Ground-state bootstrap of two planar rotors with ferromagnetic coupling

The angles φⱼ have period 2π, and nⱼ = −i ∂/∂φⱼ has no cut-off. H = 2n₁² + n₂² + V, with
  V = −4 cos(φ₁ − φ₂) − 2 cos 3φ₁ − 2 cos 3φ₂.
Bound the ground energy E₀ on both sides.

Bounds are rounded outwards (lower ones down, upper ones up). Gaps and growth factors come from the printed numbers.

The ground state is invariant under (φ₁, φ₂) → (−φ₁, −φ₂). For an angle θ, write i[H, θ] = 2κm with [θ, m] = i, and V′ = i[m, V]. The stationarity of m sin tθ is the recursion 2κt⟨m cos tθ m⟩ = ⟨V′ sin tθ⟩ − ½κt³⟨cos tθ⟩. For instance, at t = 1:
  θ = 3φ₁: κ = 18, m = (1/3)n₁, V′ = (4 sin(φ₁ − φ₂) + 6 sin 3φ₁)/3
    ⟨m cos θ m⟩ = (3 − 27⟨cos 3φ₁⟩ + 2⟨cos(2φ₁ + φ₂)⟩ − 2⟨cos(4φ₁ − φ₂)⟩ − 3⟨cos 6φ₁⟩)/108
  θ = φ₁ − φ₂: κ = 3, m = (2n₁ − n₂)/3, V′ = 4 sin(φ₁ − φ₂) + 4 sin 3φ₁ − 2 sin 3φ₂
    ⟨m cos θ m⟩ = (4 − 3⟨cos(φ₁ − φ₂)⟩ + 4⟨cos(2φ₁ + φ₂)⟩ + 2⟨cos(φ₁ + 2φ₂)⟩ − 4⟨cos(2φ₁ − 2φ₂)⟩ − 4⟨cos(4φ₁ − φ₂)⟩ − 2⟨cos(φ₁ − 4φ₂)⟩)/12
  θ = 3φ₂: κ = 9, m = (1/3)n₂, V′ = (−4 sin(φ₁ − φ₂) + 6 sin 3φ₂)/3
    ⟨m cos θ m⟩ = (6 + 4⟨cos(φ₁ + 2φ₂)⟩ − 27⟨cos 3φ₂⟩ − 4⟨cos(φ₁ − 4φ₂)⟩ − 6⟨cos 6φ₂⟩)/108

For a real periodic F, H is the local energy ε = (H exp F)/exp F plus a positive form in the operators ∂ⱼ − ∂ⱼF. Take
  F = 0.4 cos(φ₁ − φ₂) + 0.1 cos 3φ₁ + 0.2 cos 3φ₂
  ∂₁F = −0.4 sin(φ₁ − φ₂) − 0.3 sin 3φ₁
  ∂₂F = 0.4 sin(φ₁ − φ₂) − 0.6 sin 3φ₂
  ε = −0.51 − 2.8 cos(φ₁ − φ₂) − 0.2 cos 3φ₁ − 0.24 cos(2φ₁ + φ₂) − 0.24 cos(φ₁ + 2φ₂) − 0.2 cos 3φ₂ + 0.24 cos(2φ₁ − 2φ₂) + 0.24 cos(4φ₁ − φ₂) + 0.24 cos(φ₁ − 4φ₂) + 0.09 cos 6φ₁ + 0.18 cos 6φ₂
A sum of squares proves ε ≥ −3.5, so E₀ ≥ −3.5. With more harmonics,
  F = 0.88 cos(φ₁ − φ₂) + 0.1 cos 3φ₁ + 0.01 cos(2φ₁ + φ₂) + 0.13 cos(φ₁ + 2φ₂) + 0.14 cos 3φ₂ − 0.02 cos(2φ₁ − 2φ₂) − 0.01 cos(4φ₁ − φ₂) − 0.01 cos(φ₁ − 4φ₂)
  ε = −1.3959 − 1.3426 cos(φ₁ − φ₂) − 0.0944 cos 3φ₁ − 0.4248 cos(2φ₁ + φ₂) + 0.4056 cos(φ₁ + 2φ₂) − 0.686 cos 3φ₂ + 0.8487 cos(2φ₁ − 2φ₂) + 0.1968 cos(4φ₁ − φ₂) + 0.1896 cos(φ₁ − 4φ₂) + 0.0885 cos 6φ₁ + 0.0042 cos(5φ₁ + φ₂) + 0.08265 cos(4φ₁ + 2φ₂) + 0.0066 cos(3φ₁ + 3φ₂) − 0.0978 cos(3φ₁ − 3φ₂) + 0.0609 cos(2φ₁ + 4φ₂) + 0.1092 cos(φ₁ + 5φ₂) + 0.0804 cos 6φ₂ − 0.1032 cos(5φ₁ − 2φ₂) − 0.0696 cos(2φ₁ − 5φ₂) − 0.024 cos(7φ₁ − φ₂) − 0.0078 cos(4φ₁ − 4φ₂) − 0.0168 cos(φ₁ − 7φ₂) + 0.0036 cos(6φ₁ − 3φ₂) + 0.0024 cos(3φ₁ − 6φ₂) + 0.00165 cos(8φ₁ − 2φ₂) + 0.0012 cos(5φ₁ − 5φ₂) + 0.0009 cos(2φ₁ − 8φ₂)
Now ε ≥ −2.74, so E₀ ≥ −2.74.

At level L, an operator O combines products of up to L of V's exponentials, and of up to L − 1 with one nⱼ. Every state has ⟨O†O⟩ ≥ 0, and the ground state is stationary and has ⟨O†[H, O]⟩ ≥ 0 too. The least and greatest ⟨H⟩ that they allow bound E₀, by exactly checked semidefinite duals. The gap is from the lower bound to the best trial energy, relative to the energy gained from V, −E₀ ≈ 2.21.

L | operators | lower, from ⟨O†O⟩ alone | lower | upper | gap | seconds
1 | 9 | −3.21 | −2.64 | none | 0.20 | 0.06
2 | 39 | −2.228 | −2.2120 | 1.92 | 0.0018 | 0.7
3 | 105 | −2.20848 | −2.20801575 | −0.95 | 6.8×10⁻⁸ | 16

Trial states give E₀ ≤ −1.76 (a product state) and E₀ ≤ −2.20801560 (all |nⱼ| ≤ 15). With constraints left out at level 2:

restriction | lower | distance from the best trial energy grows by
⟨O†[H, O]⟩ ≥ 0 only at level 1, stationarity kept | −2.224 | ×4.0
no product of two exponentials | −2.289 | ×20
no new operator uses 3φ₁ | −2.259 | ×13
no new operator uses φ₁ − φ₂ | −2.41 | ×51
no new operator uses 3φ₂ | −2.294 | ×22

The constraints bound other means too. The last two columns are uncertified.

mean of | certified at level 2, with ⟨H⟩ ≤ the trial energy | an optimum of ⟨O†O⟩ ≥ 0 at level 1 | product state
cos(φ₁ − φ₂) | [0.698, 0.717] | 0.74 | 0.68
cos 3φ₁ | [0.150, 0.165] | 0.36 | 0.20
cos 3φ₂ | [0.249, 0.282] | 0.43 | 0.36
n₁² | [0.414, 0.448] | 0.38 | 0.54
n₁n₂ | [−0.287, −0.262] | −0.15 | 0 within 10⁻⁴
n₂² | [0.575, 0.649] | 0.58 | 0.99

Second-order perturbation theory gives −3.000, which is provably too low. The harmonic approximation min V + ½Σω, with min V ≈ −8 and ω ≈ 6.42, 9.53, gives −0.025, which is provably too high.